Glauber dynamics of the Blume–Capel model on the Lieb lattice

Every site of the Lieb lattice (each corner site has 4 neighbours; each edge site has 2 neighbours) has a spin +, 0 or −. A configuration's weight has a factor 2/3 per bond that is ++ or −− (its inverse if +−). At rate 1 each site is redrawn given the rest. Bound the generator's least nonzero decay rate Δ, for all large periodic systems whose sides are multiples of 6 cells.

All bounds and ranges are rounded outwards (lower limits down, upper ones up). The percentage width comes from the printed bounds.

Dobrushin's bound. A one-site difference between two coupled copies heals at rate 1. It spreads to a neighbour no faster than its influence, the total variation by which it changes that neighbour's law. So Δ ≥ 1 − Σ influence. Throughout, outside neighbours are treated as independent, even if shared or adjacent, which only adds cases. A site's law, as one neighbour (the partner) changes, with one row for each value of its odds, up to symmetry:
other neighbours | odds +:0:− without the partner | odds if the partner is +, 0, − | influence (decimals rounded up)
corner site:
+0− | 1:1:1 | 4:6:9, 1:1:1, 9:6:4 | 5/19
++− | 4:6:9 | 16:36:81, 4:6:9, 1:1:1 | 110/399
++0 | 16:36:81 | 64:216:729, 16:36:81, 4:6:9 | 0.2489
+++ | 64:216:729 | 256:1296:6561, 64:216:729, 16:36:81 | 1620/8113
edge site:
0 | 1:1:1 | 4:6:9, 1:1:1, 9:6:4 | 5/19
+ | 4:6:9 | 16:36:81, 4:6:9, 1:1:1 | 110/399
Here weighting corner and edge sites 7:5 multiplies each term by the neighbour's weight over the site's, and 1 − max((20/7)·110/399, (14/5)·110/399) gives Δ ≥ 0.212.

Pairs. Minus the generator is a sum H of projectors hₓ = 1 − (conditional average over site x), which commute unless adjacent, so H² ≥ H + Σ{h,h′} over bonds. Also {h,h′} ≥ −c(th + h′/t) for any t > 0, with c the two sites' maximal correlation given the rest. The largest distinct values:
their odds without each other | joint weights | c²
16:36:81, 4:6:9 | [[64,144,324], [216,324,486], [729,729,729]] | 0.0501
16:36:81, 1:1:1 | [[64,96,144], [216,216,216], [729,486,324]] | 0.0520
4:6:9, 4:6:9 | [[16,36,81], [36,54,81], [81,81,81]] | 0.0608
4:6:9, 1:1:1 | [[16,24,36], [36,36,36], [81,54,36]] | 0.0643
4:6:9, 9:6:4 | [[16,16,16], [36,24,16], [81,36,16]] | 0.0585
1:1:1, 1:1:1 | [[4,6,9], [6,6,6], [9,6,4]] | 25/361
So c ≤ 5/19. Then weighting corner and edge sites 7:5 multiplies each term by the neighbour's weight over the site's, and 1 − max((20/7)·5/19, (14/5)·5/19) gives Δ ≥ 33/133.

The coefficient of h may depend on the other sites, which h leaves alone. An exact check shows {h,h′} + ah + a′h′ ≥ 0 with these a, listed by the site's odds without its partner, for partner +, 0, −:
corner site: 64:216:729 → 0.18, 0.1, 0.09; 16:36:81 → 0.2, 0.15, 0.13; 4:6:9 → 0.21, 0.17, 0.18; 1:1:1 → 0.21, 0.18, 0.21; 9:6:4 → 0.18, 0.17, 0.21; 81:36:16 → 0.13, 0.15, 0.2; 729:216:64 → 0.09, 0.1, 0.18
edge site: 4:6:9 → 0.35, 0.34, 0.35; 1:1:1 → 0.37, 0.35, 0.37; 9:6:4 → 0.35, 0.34, 0.35
Over its bonds, a site's a add up, for example, to 0.13 + 0.17 + 2·0.21 = 0.72 amid ++0− (corner); 2·0.18 + 2·0.18 = 0.72 amid ++−− (corner); 2·0.21 + 0.17 + 0.13 = 0.72 amid +0−− (corner); 0.34 + 0.37 = 0.71 amid +0 (edge); 0.35 + 0.35 = 0.7 amid +− (edge); 2·0.35 = 0.7 amid 00 (edge); 0.37 + 0.34 = 0.71 amid 0− (edge). The largest possible sum is 0.72, so Δ ≥ 0.28.

Clusters. A semidefinite program shares the products in H² among the bonds and the connected sets of k sites, so that each set's Σb{h,h′} + Σah is ≥ 0 for every boundary. Then Δ ≥ 1 − Σa, summed over the sets that contain a site.
k | shapes | boundary cases | Δ ≥ (each a constant) | Δ ≥ (each a depends on the neighbours) | unknowns in the latter | seconds
2 | 1 | 21 | 0.255 | 0.303 | 30 | 0.04
3 | 2 | 79 | 0.274 | 0.315 | 100 | 1
Without the positive products of non-neighbours, k = 3 gives 0.311.

Upper bound. Δ ≤ ⟨H²⟩/⟨H⟩ for any test function. Take Σεₓuₓ, with u = 1, 0, −1 on +, 0, − and ε alternating in sign, of size 3:2 on corner and edge sites. With dₓ = hₓuₓ, the ratio is 1 + 2Σ_bonds Re(ε*ε′)⟨dd′⟩/Σ_sites |ε|²⟨d²⟩. Each average lies between its extremes over all boundary conditions of a surrounding patch:
patch | ⟨d²⟩ corner | ⟨d²⟩ edge | ⟨dd′⟩ | Δ ≤
6 sites (0.02 s) | 0.511 to 0.548 | 0.579 to 0.606 | 0.126 to 0.137 | 0.382
10 sites (0.04 s) | 0.525 to 0.544 | 0.591 to 0.6 | 0.13 to 0.136 | 0.357
12 sites (0.2 s) | 0.529 to 0.543 | 0.592 to 0.599 | 0.131 to 0.136 | 0.351
Per cell, the last is 1 + (−48·0.131)/(9·0.543 + 8·0.599). So 0.315 ≤ Δ ≤ 0.351, a width of 10% of the upper bound.